Thermal magnetization of the spin-½ transverse-field Ising antiferromagnet on the ruby lattice at T = 8

The infinite ruby lattice has sites A to F in each cell (x,y). The bonds are A–B, A–C, A–D(−1,0), A–E(0,−1), B–C, B–D, B–F(0,−1), C–E, C–F(−1,0), D–E, D–F, E–F and their translates, where a bare letter means cell 0. Each site has Pauli matrices X, Y, Z, and H is the sum of XᵢXⱼ over bonds and −4 Zᵢ over sites. Bound ⟨Z₁⟩, where spin 1 is on A, in any equilibrium state at temperature T = 8 that has all of H's symmetries.

Bounds are rounded outwards (lower ones down, upper ones up), unless marked "about". Gaps come from the printed numbers.

In equilibrium no local operator a can lower the free energy, which gives the energy–entropy balance ⟨a†[H,a]⟩/T ≥ ⟨a†a⟩ ln(⟨a†a⟩/⟨aa†⟩). The right side is convex, and so at least its tangent (1 + t)⟨a†a⟩ − c⟨aa†⟩ whenever c ≥ eᵗ.

Number the nearby sites 2 = B, 3 = C, 4 = D(−1,0), 5 = E(0,−1), 6 = D, 7 = F(0,−1). Then [H, X₁] = −8iY₁ and [H, Z₁] = −2iY₁X₂ − 2iY₁X₃ − 2iY₁X₄ − 2iY₁X₅, and so on. Symmetry, with complex conjugation, reduces the averages needed below to m₁ = ⟨Z₁⟩, m₂ = ⟨X₁X₂⟩ and m₃ = ⟨X₁X₄⟩. Each inequality is scaled to whole numbers.

For a lower bound:
a = X₂ + iY₂ has ⟨a†a⟩ = 2 − 2m₁, ⟨aa†⟩ = 2 + 2m₁ and ⟨a†[H,a]⟩ = −16 + 16m₁ − 4m₂ − 4m₃, and with t = −1/2, c = 5/8 gives −7 + 17m₁ − 2m₂ − 2m₃ ≥ 0.
The positive operator (1 + X₂X₃)(1 + X₁X₃) gives 1 + 3m₂ ≥ 0.
Added with weights 3, 2, these make −19 + 51m₁ − 6m₃ ≥ 0. As no m exceeds 1 in size, m₁ ≥ 13/51, about 0.255.

For an upper bound:
a = X₂ − iY₂ has ⟨a†a⟩ = 2 + 2m₁, ⟨aa†⟩ = 2 − 2m₁ and ⟨a†[H,a]⟩ = 16 + 16m₁ − 4m₂ − 4m₃, and with t = 3/2, c = 9/2 gives 12 − 24m₁ − m₂ − m₃ ≥ 0.
The positive operator (1 + X₂X₃)(1 + X₁X₃) gives 1 + 3m₂ ≥ 0.
Added with weights 3, 1, these make 37 − 72m₁ − 3m₃ ≥ 0. As no m exceeds 1 in size, m₁ ≤ 5/9.

Imposing this for every a on k connected sites, at 12 equally spaced t up to ±1.1, with stationarity and positive density matrices on k + 1 sites, is a semidefinite program. Gaps are relative to the last interval's midpoint, 0.450.
k | shapes of k sites | unknown averages | m₁ ≥ | m₁ ≤ | gap | time
1 | 1 | 7 | 0.265 | 0.554 | 64% | 0.07 s
2 | 2 | 38 | 0.410 | 0.476 | 15% | 0.3 s
3 | 4 | 311 | 0.429 | 0.471 | 9.3% | 5 s

At k = 3, the range is [−0.974, 0.979] without the balance inequalities, [0.429, 0.952] with only the negative t, [0.307, 0.471] with only the positive t, and [0.427, 0.477] with four t up to ±0.9. Leaving out stationarity gives [0.419, 0.472]. At other temperatures, with the t spaced to suit, it is [0.122, 0.126] at T = 32, [0.237, 0.249] at T = 16, [0.660, 0.764] at T = 4 and [0.830, 0.951] at T = 2.